⁵⁴Fe in the f7/2–p3/2 shell model with a contact force, spin 0

⁵⁴Fe is modelled as six protons and eight neutrons outside an inert ⁴⁰Ca core, in the finite basis of the orbits 0f7/2 and 1p3/2 at ε = 0 and 2.1 MeV. They interact only through the contact force −C b³ δ(r₁ − r₂), for oscillator orbitals of length b, with C = 60 MeV. Bound E, the lowest of the 706 levels with spin I = 0.

Bounds are rounded outwards (lower ones down, upper ones up). Gaps come from the printed numbers, and each set of other percentages is rounded to sum to 100%, counting any unlisted rest.

Diagonal elements of the interaction V, in MeV:
f7/2–f7/2, J = 0…7: −2.92, −1.53, −0.69, −0.72, −0.34, −0.69, −0.17, −1.19
f7/2–p3/2, J = 2…5: −0.56, −0.63, −0.05, −1.10 (T = 0) and −0.84, 0, −0.26, 0 (T = 1)
p3/2–p3/2, J = 0…3: −2.16, −1.30, −0.43, −1.30
Between J = 0 pairs in f7/2, p3/2, V ≈ [−2.92, −1.16; −1.16, −2.16].

Average over all determinants of protons (f7/2)⁶, neutrons (f7/2)⁸. Pair counts times means of the unrounded V, isospin 0 then 1, are 27·(−0.9728) + 64·(−0.4169) for f7/2–f7/2. With Σε = 0, this centroid, taken without regard to spin, is −52.95.

H is the sum over 91 pairs of V + (ε₁ + ε₂)/13, whose lowest eigenvalues, with their (J, T), are at least −3.660 (0, 1), −1.951 (1, 0), −1.394 (3, 0), −1.319 (5, 0) and −1.191 (7, 0). So E ≥ 91·(−3.660) ≥ −333.06. By Yang's bound one pair state holds at most 14·12/(2·24) = 7/2 pairs, so filling the multiplets gives E ≥ (21/2)·(−3.660) + (21/2)·(−1.951) + (49/2)·(−1.394) + (77/2)·(−1.319) + 7·(−1.191) ≥ −152.19.

Minimizing ⟨H⟩ over two-body density matrices that obey necessary conditions gives a lower bound. Coupled to good angular momentum, the matrix has 30 entries, with ⟨I²⟩ = 0 and ⟨T²⟩ ≥ 2. D, Q and G require ⟨O†O⟩ ≥ 0 for O = aa, a†a† and a†a, and T1 and T2 require ⟨O†O + OO†⟩ ≥ 0 for a†a†a† and a†a†a, in blocks labelled by the rank and isospin of O. Where a row's optimum clearly violates a block not yet imposed, one is named. The last row gives up isospin averaging, to fix exactly Z = 6 valence protons.
conditions | blocks, largest size | E ≥ | gap | violated eigenvalue | time
D | 12, 3 | −223.34 | 4581% | G(1, 0): −11 | 30 ms
DQ | 24, 3 | −133.93 | 2125% | G(1, 0): −4.0 | 50 ms
DG | 28, 4 | −61.63 | 138% | Q(3, 0): −0.12 | 80 ms
DQG | 40, 4 | −60.52 | 108% | T2(1/2, 1/2): −0.18 | 60 ms
+T1 | 58, 12 | −59.00 | 66% | T2(1/2, 1/2): −0.094 | 0.1 s
+T2 | 79, 34 | −56.98 | 11% | – | 0.5 s
+sharp Z | 86, 68 | −56.72 | 3.6% | – | 3 s
From above, diagonalization (36,156 states, 4 s) gives −56.59. So −56.72 ≤ E ≤ −56.59 MeV, with the lower bound from the +sharp Z row, whose own certificate isn't printed. Gaps to that upper bound are shares of 3.64 MeV, the trial state's gain below the centroid.

In the trial state, the DQG certificate's squares make up its gap of 3.93 MeV (G 73%, Q 23%, D 4%). Of its 16 G blocks, these matter most. Listed, from unrounded values, are the lowest eigenvalue at the DQ optimum, the MeV lost if the block is dropped, its squares' value in the trial state, and the main transitions in its leading square (where that is well determined).
block | eigenvalue | loss | value | transitions
(3, 0) | −4.00 | 3.6 | 0.21 | 49% p3/2→f7/2, 45% f7/2→f7/2
(2, 0) | −2.03 | 2.1 | 0.71 | 71% p3/2→f7/2, 21% f7/2→p3/2, 5% p3/2→p3/2
(1, 1) | −1.41 | 1.3 | 0.61 | 54% p3/2→p3/2, 46% f7/2→f7/2
(5, 0) | −2.03 | 0.86 | 0.12 | 78% f7/2→f7/2, 20% p3/2→f7/2
(3, 1) | −1.00 | 0.60 | 0.70 | 54% f7/2→f7/2, 28% p3/2→p3/2, 16% p3/2→f7/2
(1, 0) | −4.00 | 0.49 | 0.06 | –
(4, 0) | −2.03 | 0.33 | 0.14 | 91% p3/2→f7/2, 9% f7/2→p3/2
(2, 1) | −0.39 | 0.11 | 0.30 | 38% p3/2→f7/2, 30% f7/2→f7/2, 29% p3/2→p3/2

The orbits' occupations (uncertified), and the number of pairs in the fullest J = 0 isotriplet:
optimum | f7/2 | p3/2 | pairs
DQ | 10.00 | 4.00 | 29.10
DQG | 12.00 | 2.00 | 3.85
+T1 | 12.39 | 1.61 | 3.85
+T2 | 13.52 | 0.48 | 3.30
diagonalization | 13.69 | 0.31 | 3.28

With ⟨H⟩ ≤ −56.59 added, the last rung proves that the lowest state has, on average, 13.29 to 13.83 nucleons in f7/2 and 0.17 to 0.71 in p3/2. So f7/2 holds at least 0.17 fewer than the 14 of simple filling.